The one-dimensional exponential model of [H–He–H–H]⁺

Four electrons on a continuous line repel by w(r) = exp(−r/3), in atomic units. Fixed nuclei of charges 1, 2, 1 and 1 at x = −5, −1, 3 and 5 attract each with v(x) = −exp(−|x + 5|/3) − 2 exp(−|x + 1|/3) − exp(−|x − 3|/3) − exp(−|x − 5|/3). E is the lowest singlet. Nuclear repulsion is not included.

Bounds, including those on v and orbital energies, are rounded outwards (lower ones down, upper ones up). Gaps come from the printed numbers.

Cutting the line at ±13 with Neumann conditions can only lower E, and v ≥ −0.127 outside. With one, two, three or four electrons out there, their repulsion dropped and the rest bounded as below, the energy is at least −4.926 − 0.127 = −5.053, −3.727 − 2 × 0.127 = −3.981, −2.153 − 3 × 0.127 = −2.534 or −4 × 0.127 = −0.508. So a lower bound for |x| < 13 holds on the whole line, up to −5.053.

At the nuclei, v(−5) = −1 − 2 exp(−4/3) − exp(−8/3) − exp(−10/3) = −1.632, v(−1) = −exp(−4/3) − 2 − exp(−4/3) − exp(−2) = −2.663, v(3) = −exp(−8/3) − 2 exp(−4/3) − 1 − exp(−2/3) = −2.110 and v(5) = −exp(−10/3) − 2 exp(−2) − exp(−2/3) − 1 = −1.820. Inside the cuts, orbitals 1 to 6 have energies of at least −2.153, −1.830, −1.587, −1.392, −1.182, −0.939. Dropping w gives E ≥ −2 × 2.153 − 2 × 1.830 = −7.966.

A preliminary trial state gives E ≤ −5.66. Bazley's inequality w ≥ P[P(w + c)⁻¹P]⁻¹P − c holds for any projection P and shift c > 0. If P keeps the orbital products with energy under the cutoff −5.66 + 6c, all others stay at or above −5.66, and a finite matrix gives the bound. Projected singly, the pairs in the orbitals (1,1,2,2), even or odd under exchange, would trade means for harmonic means:
pair | number | ⟨w⟩ | 1/⟨1/(w + 0.02)⟩ − 0.02
(1,1) even | 1 | 0.706 | 0.639
(1,2) odd | 3 | 0.375 − 0.047 ≈ 0.328 | 0.267
(1,2) even | 1 | 0.375 + 0.047 ≈ 0.422 | 0.308
(2,2) even | 1 | 0.588 | 0.420
First order is about −7.966 + 0.706 + 3 × 0.328 + 0.422 + 0.588 ≈ −5.266. The cutoff −5.54 keeps 160 singlets and gives −5.679. The best trial state's main configurations in the first eight orbitals have these uncertified weights.
orbitals | energy | in that matrix's lowest state | in the best trial state
(1,1,2,2) | −2 × 2.153 − 2 × 1.830 = −7.966 | 0.3390 | 0.3341
(1,1,2,4) | −2 × 2.153 − 1.830 − 1.392 = −7.528 | 0.2612 | 0.2587
(1,2,2,3) | −2.153 − 2 × 1.830 − 1.587 = −7.400 | 0.1232 | 0.1238
(1,2,2,4) | −2.153 − 2 × 1.830 − 1.392 = −7.205 | 0.0408 | 0.0433
(1,1,2,6) | −2 × 2.153 − 1.830 − 0.939 = −7.075 | 0.0422 | 0.0420
(1,2,3,4) | −2.153 − 1.830 − 1.587 − 1.392 = −6.962 | 0.0292 | 0.0296
(1,1,3,3) | −2 × 2.153 − 2 × 1.587 = −7.480 | 0.0219 | 0.0222
all others | – | 0.1425 | 0.1463

Rayleigh–Ritz with walls at ±13 gives upper bounds, and gaps are relative to w's effect, 2.29.
c | cutoff | Neumann states | lower | upper | gap | time
0.02 | −5.54 | 160 | −5.6782 | −5.6716 | 0.29% | 70 ms
0.15 | −4.76 | 438 | −5.6755 | −5.6728 | 0.12% | 0.16 s
0.3 | −3.86 | 1117 | −5.6745 | −5.6730 | 0.066% | 0.66 s
So −5.6745 ≤ E ≤ −5.6730. Removing electrons in turn (the least spin is lowest, by Lieb–Mattis) leaves [H–He–H–H]²⁺ in [−4.92505, −4.92449], costing 0.74795 to 0.75001, then [H–He–H–H]³⁺ in [−3.72630, −3.72628], costing 1.19819 to 1.19877, then [H–He–H–H]⁴⁺ in [−2.15206, −2.15205], costing 1.57422 to 1.57425.

Moving the four nuclei gives:
spacings | nuclear repulsion | that plus E
3, 3, 1 | 2.9476 | [−3.7347, −3.7327]
3.5, 3.5, 1.5 | 2.3857 | [−3.7514, −3.7490]
4, 4, 2 | 1.94363 | [−3.7309, −3.7293]
4.5, 4.5, 2.5 | 1.5925 | [−3.7012, −3.6985]
5.5, 5.5, 3.5 | 1.0840 | [−3.6619, −3.6564]
So along this path the total has a local minimum between (3, 3, 1) and (4, 4, 2).